Squares of spin sums for a Heisenberg magnet on a graph of seven sites and ten bonds

Site i has spin sᵢ and spin vector Sᵢ (ħ = 1). Enclose the lowest eigenvalue E₀ of
  (a) H = S₁·S₂ + 3S₁·S₃ + S₂·S₄ + S₂·S₅ + 3S₃·S₄ + 3S₃·S₅ + 3S₃·S₆ + 3S₃·S₇ + 3S₄·S₇ + 3S₅·S₆, with spin 2 on sites 1, 4, 5, 6 and 7; 5/2 on sites 2 and 3
  (b) H = 4S₁·S₂ + 4S₁·S₃ + 4S₂·S₄ + 4S₂·S₅ + 3S₃·S₄ + 3S₃·S₅ + 4S₃·S₆ + 4S₃·S₇ + 3S₄·S₇ + 3S₅·S₆, with spin 5/2 on sites 1 and 3; 2 on sites 2, 4, 5, 6 and 7

Bounds are rounded outwards (lower ones down, upper ones up). Percentages come from the rounded numbers as printed, and those for product states are rounded up.

(a) Each Sᵢ² is a number, so any diagonal may be added to the matrix of couplings. The diagonal (9/2, 2, 9, 9/2, 9/2, 5/2, 3) makes it positive semidefinite:
  2H + (9/2)S₁² + 2S₂² + 9S₃² + (9/2)S₄² + (9/2)S₅² + (5/2)S₆² + 3S₇² = 3(S₃ + S₄ + S₇)² + (1/6)(2S₂ + 3S₄)² + (1/12)(3S₁ + 4S₂ + 3S₅)² + (3/20)(5S₁ + 4S₃ − S₅)² + (1/10)(6S₃ + 6S₅ + 5S₆)².
So E₀ ≥ −[(9/2)·6 + 2·(35/4) + 9·(35/4) + (9/2)·6 + (9/2)·6 + (5/2)·6 + 3·6]/2 = −841/8 = −105.125. Not every square can vanish:
  (S₃ + S₄ + S₇)² ≥ 3/4, as its spin is at least 1/2.
  (2S₂ + 3S₄)² ≥ 5. With A = S₂ and B = S₄ it equals 6(A + B)² − 2A² + 3B², which is least when A + B, A and B have the spins 1/2, 5/2 and 2.
  (3S₁ + 4S₂ + 3S₅)² ≥ 8. With A = S₁ + S₅ and B = S₂ it equals 12(A + B)² − 3A² + 4B², which is least when the spins are 1/2, 3 and 5/2.
  (6S₃ + 6S₅ + 5S₆)² ≥ 15. With A = S₃ + S₅ and B = S₆ it equals 30(A + B)² + 6A² − 5B², which is least when the spins are 1/2, 3/2 and 2.
This adds [3·(3/4) + (1/6)·5 + (1/12)·8 + (1/10)·15]/2, and E₀ ≥ −205/2 = −102.5.

For an upper bound, take coherent spins in a plane, with sites 1 to 7 at 0°, 210°, 180°, 30°, 30°, 300°, 300°. Each bond gives its coupling times sᵢsⱼ times a cosine. Leaving out any zeros, ⟨H⟩ = 5·(−√3/2) + 15·(−1) + 5·(−1) + 5·(−1) + 15·(−√3/2) + 15·(−√3/2) + 15·(−1/2) + 15·(−1/2) = −40 − 35√3/2 ≤ −70.3108. For classical vectors of lengths sᵢ the same identity gives H ≥ −579/8, so no product state is more than 3.0% deeper.

To do better, take the state with
  S₁ + S₄ + S₅ + S₆ + S₇ (spin 10) and S₂ + S₃ (spin 5) coupled to spin 5 up, with scalar product −55 and ⟨S₁ᶻ⟩ = ⟨S₄ᶻ⟩ = ⟨S₅ᶻ⟩ = ⟨S₆ᶻ⟩ = ⟨S₇ᶻ⟩ = 11/6, ⟨S₂ᶻ⟩ = ⟨S₃ᶻ⟩ = −25/12
In a group of sites at its largest spin p, Sᵢ acts as sᵢ/p times the group's spin, and an inner bond gives sᵢsⱼ. The moments follow from a rule: if spins p and q are coupled to total spin S with Sᶻ = S, the first has the mean z component [S(S+1) + p(p+1) − q(q+1)]/(2S + 2). This gives ⟨H⟩ = −11/2 + 3·(−11/2) − 11/2 − 11/2 + 3·(−11/2) + 3·(−11/2) + 3·(−11/2) + 3·(−11/2) + 3·4 + 3·4 = −75.

Hence −102.5 ≤ E₀ ≤ −75, a gap of 37% of the trial energy's depth below the spectrum's mean (at 0).

(b) The diagonal (7, 12, 13, 6, 7, 4, 3) makes the couplings positive semidefinite:
  2H + 7S₁² + 12S₂² + 13S₃² + 6S₄² + 7S₅² + 4S₆² + 3S₇² = (1/3)(4S₃ + 3S₄ + 3S₇)² + (1/3)(4S₂ − S₃ + 3S₄)² + (1/4)(4S₃ + 3S₅ + 4S₆)² + (1/76)(16S₂ + 19S₅)² + (2/15)(6S₁ + 2S₂ + 5S₃)² + (1/55)(11S₁ + 12S₂)² + (92/627)S₂².
So E₀ ≥ −[7·(35/4) + 12·6 + 13·(35/4) + 6·6 + 7·6 + 4·6 + 3·6]/2 = −367/2 = −183.5. Also
  (4S₃ + 3S₄ + 3S₇)² ≥ 8. With A = S₃ and B = S₄ + S₇ it equals 12(A + B)² + 4A² − 3B², which is least when the spins are 1/2, 5/2 and 3.
  (4S₃ + 3S₅ + 4S₆)² ≥ 6. With A = S₃ + S₆ and B = S₅ it equals 12(A + B)² + 4A² − 3B², which is least when the spins are 1/2, 3/2 and 2.
  (16S₂ + 19S₅)² ≥ 54. With A = S₂ and B = S₅ it equals 304(A + B)² − 48A² + 57B², which is least when the spins are 0, 2 and 2.
  (11S₁ + 12S₂)² ≥ 299/4. With A = S₁ and B = S₂ it equals 132(A + B)² − 11A² + 12B², which is least when the spins are 1/2, 5/2 and 2.
  S₂² ≥ 6, as its spin is at least 2.
This adds [(1/3)·8 + (1/4)·6 + (1/76)·54 + (1/55)·(299/4) + (92/627)·6]/2, and E₀ ≥ −179.9417.

For an upper bound, take coherent spins in a plane, with sites 1 to 7 at 0°, 180°, 180°, 0°, 0°, 0°, 0°. Then ⟨H⟩ = 20·(−1) + 25·(−1) + 16·(−1) + 16·(−1) + 15·(−1) + 15·(−1) + 20·(−1) + 20·(−1) + 12 + 12 = −123. For classical vectors the same identity gives H ≥ −253/2, so no product state is more than 2.9% deeper.

To do better, take the state with
  S₁ + S₄ + S₅ + S₆ + S₇ (spin 21/2) and S₂ + S₃ (spin 9/2) coupled to spin 6 up, with scalar product −207/4 and ⟨S₁ᶻ⟩ = 115/49, ⟨S₂ᶻ⟩ = −12/7, ⟨S₃ᶻ⟩ = −15/7, ⟨S₄ᶻ⟩ = ⟨S₅ᶻ⟩ = ⟨S₆ᶻ⟩ = ⟨S₇ᶻ⟩ = 92/49
This gives ⟨H⟩ = 4·(−115/21) + 4·(−575/84) + 4·(−92/21) + 4·(−92/21) + 3·(−115/21) + 3·(−115/21) + 4·(−115/21) + 4·(−115/21) + 3·4 + 3·4 = −137.

Hence −179.9417 ≤ E₀ ≤ −137, a gap of 31% of the trial energy's depth below the spectrum's mean (at 0).